Effective mass along ∇x from the ground state's density, in a body-centred cubic lattice with space group Im3̄m

In the infinite continuum, H = −∇² + (∇²√ρ)/√ρ has ground state √ρ, where

ρ = 1 − 0.2 C₁
C₁ = cos 2x cos y cos z + cyclic

For small k along ∇x the lowest band is φ|k|². Bound φ = m/m*, which is also a mean-field condensate's superfluid fraction at this density. “+ cyclic” adds the two images, under x → y → z → x, of all the terms before it in its sum.

Bounds are rounded outwards (lower ones down, upper ones up). Percentages come from the printed numbers.

For periodic u, the state √ρ exp(iκ(x + u)) has energy κ²J, where J = ⟨ρ|∇(x + u)|²⟩ is a mean over the cell. The best u is exact to order κ², so φ = min J. Subdivision and a term-by-term estimate prove 0.4 ≤ ρ ≤ 1.31, so φ ≥ 0.4. By Cauchy–Schwarz, any conserved current also gives a lower bound. A uniform one gives φ ≥ 1/⟨1/ρ⟩ ≥ 0.98, and straight streamlines (Leggett) the mean of each line's harmonic mean, φ ≥ 0.98. At fixed x, ρ averages to 1, so no u(x) improves on φ ≤ 1.

Any u has a residual r = ∇·ρ∇(x + u), and correcting it would lower J by exactly ⟨r (−∇·ρ∇)⁻¹ r⟩. Replacing ρ there by its extremes puts the minimum between J − R/0.4 and J − R/1.31, where R = ⟨r (−∇²)⁻¹ r⟩. These 18 waves are needed, with −∇²f = tf:

wave | t | mean square
f₁ = sin 2x cos y cos z | 6 | 1/8
f₂ = sin x cos 2y cos z + sin x cos y cos 2z | 6 | 1/4
f₃ = sin x cos y + sin x cos z | 2 | 1/2
f₄ = sin 2x | 4 | 1/2
f₅ = sin 2x cos 2y + sin 2x cos 2z | 8 | 1/2
f₆ = sin 3x cos y + sin 3x cos z | 10 | 1/2
f₇ = sin x cos 3y + sin x cos 3z | 10 | 1/2
f₈ = sin 3x cos 2y cos z + sin 3x cos y cos 2z | 14 | 1/4
f₉ = sin 2x cos 3y cos z + sin 2x cos y cos 3z | 14 | 1/4
f₁₀ = sin x cos 3y cos 2z + sin x cos 2y cos 3z | 14 | 1/4
f₁₁ = sin 4x | 16 | 1/2
f₁₂ = sin 3x cos 3y + sin 3x cos 3z | 18 | 1/2
f₁₃ = sin 4x cos 2y + sin 4x cos 2z | 20 | 1/2
f₁₄ = sin 2x cos 4y + sin 2x cos 4z | 20 | 1/2
f₁₅ = sin 3x cos 3y cos 2z + sin 3x cos 2y cos 3z | 22 | 1/4
f₁₆ = sin 2x cos 3y cos 3z | 22 | 1/8
f₁₇ = sin 4x cos 2y cos 2z | 24 | 1/8
f₁₈ = sin 2x cos 4y cos 2z + sin 2x cos 2y cos 4z | 24 | 1/4

∇x·∇C₁ = −2 f₁ − f₂. So u = 0 has r = 0.4 f₁ + 0.2 f₂ and R = 0.4²×(1/8)/6 + 0.2²×(1/4)/6 ≈ 0.005000, giving 0.9875 ≤ φ ≤ 0.9962. Next vary u in f₁ and f₂.

−∇·(C₁∇f₁) = (3/8) f₂ + (1/8) f₃ + (5/8) f₆ + (5/8) f₇ + (7/8) f₈ + (7/8) f₁₀ + f₁₁ + (9/8) f₁₂ + (5/4) f₁₃ + (11/8) f₁₅ + (3/2) f₁₇
−∇·(C₁∇f₂) = (3/4) f₁ − (3/8) f₂ − (1/8) f₃ + (1/2) f₄ + (1/2) f₅ + (5/8) f₆ − (5/8) f₇ + (7/8) f₈ + (7/4) f₉ − (7/8) f₁₀ + (9/8) f₁₂ + (5/4) f₁₄ + (11/8) f₁₅ + (11/4) f₁₆ + (3/2) f₁₈

With coefficients c₁ and c₂, J = 1 − 0.1 c₁ − 0.1 c₂ + 0.75 c₁² − 0.0375 c₁c₂ + 1.51875 c₂². Near its minimum, u = 0.068 f₁ + 0.034 f₂ has J ≈ 0.994937 and
r = −0.0029 f₁ − 0.00145 f₂ + 0.00085 f₃ + 0.0034 f₄ + 0.0034 f₅ + 0.01275 f₆ + 0.00425 f₇ + 0.01785 f₈ + 0.0119 f₉ + 0.00595 f₁₀ + 0.0136 f₁₁ + 0.02295 f₁₂ + 0.017 f₁₃ + 0.0085 f₁₄ + 0.02805 f₁₅ + 0.0187 f₁₆ + 0.0204 f₁₇ + 0.0102 f₁₈.
Then R ≈ 6.41×10⁻⁵ (its largest parts being 23% from f₁₂, 14% from f₁₅ and 13% from f₆), so 0.99477 ≤ φ ≤ 0.99489. The best u has the symmetry of ∇x·∇ρ, and all such waves up to a cutoff give:

symmetrized waves in u | J ≤ | φ ≥ | φ ≤ | width/(1 − φ) | time
4 with t ≤ 6 | 0.99494 | 0.99478 | 0.99489 | 2.1% | 1 ms
11 with t ≤ 14 | 0.994915 | 0.994795 | 0.994879 | 1.6% | 0.8 ms
26 with t ≤ 26 | 0.9948634 | 0.9948592 | 0.9948622 | 0.058% | 1 ms
59 with t ≤ 50 | 0.99486136 | 0.99486112 | 0.99486129 | 0.0033% | 2 ms
137 with t ≤ 90 | 0.99486124 | 0.99486122 | 0.99486124 | 0.00039% | 3 ms

So 1.00516530 ≤ m*/m ≤ 1.00516533. Second order in ρ − 1 gives 1 − 0.005000, which is provably too high, by about 2.7% of 1 − φ.

Changing the modulation gives:

ρ | second order | certified φ
1 − 0.1 C₁ | 0.99875 | [0.99873, 0.99874]
1 + 0.1 C₁ | 0.99875 | [0.99875, 0.99876]